Diffusion coefficient of a generalized exclusion process with up to 3 particles a site

Each site of an infinite chain holds 0 to 3 particles. Strings of adjacent sites change at these rates:
10 ⇌ 01: 1 both ways
11 ⇌ 02: 8 forward, 4 back
12 ⇌ 03: 1/2 forward, 1 back
20 ⇌ 11: 4 forward, 8 back
21 ⇌ 12: 1 both ways
22 ⇌ 13: 1/2 forward, 2 back
30 ⇌ 21: 1 forward, 1/2 back
31 ⇌ 22: 2 forward, 1/2 back
32 ⇌ 23: 1 both ways
In equilibrium the sites are independent, and 0, 1, 2, 3 have probabilities 1/5, 1/5, 2/5, 1/5. Particles are conserved, so there is no gap: if nothing else is conserved, hydrodynamics predicts that a wave of small wave number k relaxes at the rate Dk². Bound the Green–Kubo coefficient D.

Bounds are rounded outwards (lower ones down, upper ones up). Percentages come from the printed bounds, and the one after “at least” is rounded down.

The density is 8/5, and the particle number's variance per site is χ = 26/25. By the Varadhan–Spohn formula, Dχ is the infimum of ΣPc(d + δG)². The sum is over the forward moves, of probability P, rate c and particle displacement d, and δG is the change in any weighted count G of local patterns. G = 0 gives Dχ ≤ (1/25) + (1/25)(8) + (2/25)(1/2) + (2/25)(4) + (2/25) + (4/25)(1/2) + (1/25) + (1/25)(2) + (2/25) = 27/25, so D ≤ 27/26.

Upper bounds. Let N count a pattern, with * for any site. Scaling one count optimally removes b²/A, where b = ΣPc·d·δG and A = ΣPc·δG². For G = N(23) − N(32), the flux Pc splits by (d, δG) as (1, −1): 78/625, (1, 0): 459/625, (1, 1): 128/625, (1, 2): 2/125. The distinct gains from a pattern of up to 2 sites that contains no 0, alone or less its mirror image:
G | b | A | D ≤
N(12) | −6/125 | 292/625 | 1.034
N(13) | 3/125 | 187/625 | 1.037
N(23) | 7/125 | 1/5 | 1.024
N(12) − N(21) | −12/125 | 16/25 | 1.025
N(13) − N(31) | 6/125 | 272/625 | 1.034
N(23) − N(32) | 14/125 | 246/625 | 1.008
Together, N(23) − N(32), N(13) − N(31) and N(12) − N(21) have A = [[246,−174,146], [−174,272,−192], [146,−192,400]]/625 and b = (14/125, 6/125, −12/125). The weights −A⁻¹b = (−0.698, −0.410, 0.208) remove b·A⁻¹b, and give D ≤ 0.9252.

Lower bounds. Take other reversible rates a, of either sign, on the same moves, such that forward minus backward rates in a window equal h(window less its last site) − h(window less its first). Then ΣPa·δG = 0 for every G, and Cauchy–Schwarz gives Dχ ≥ (ΣPad)²/Σ(Pa²/c).
With each rule padded to 2 sites, take a = 8 for 10→01, 26 for 11→02, 8 for 12→03, 13 for 20→11, 13 for 21→12, 2 for 22→13, 16 for 30→21, 8 for 31→22, 3 for 32→23. Then h = 8[1] + 13[2] + 16[3], where brackets test a pattern. So Dχ ≥ (28/5)²/(233/5), and D ≥ 0.6470.

Optimizing over all patterns, or all such rates, within a window:
sites | independent choices of a | D ≥ | D ≤ | seconds
2 | 3 | 0.6473 | 0.9252 | 0.01
3 | 3 | 0.6473 | 0.9054 | 0.08
4 | 24 | 0.8579 | 0.9016 | 1
5 | 78 | 0.8695 | – | 1

So 0.8695 ≤ D ≤ 0.9016, a width of 3.6% of the upper bound. The uncorrelated estimate G = 0 is too high by at least 15%. With the same rates at other densities (a on 4 sites, G on 3):
density | bound from G = 0 | D ≥ | D ≤
120/829 | 1.396 | 1.374 | 1.377
24/43 | 1.374 | 1.281 | 1.303
120/49 | 0.9011 | 0.8345 | 0.8453
2520/901 | 0.9709 | 0.9645 | 0.9652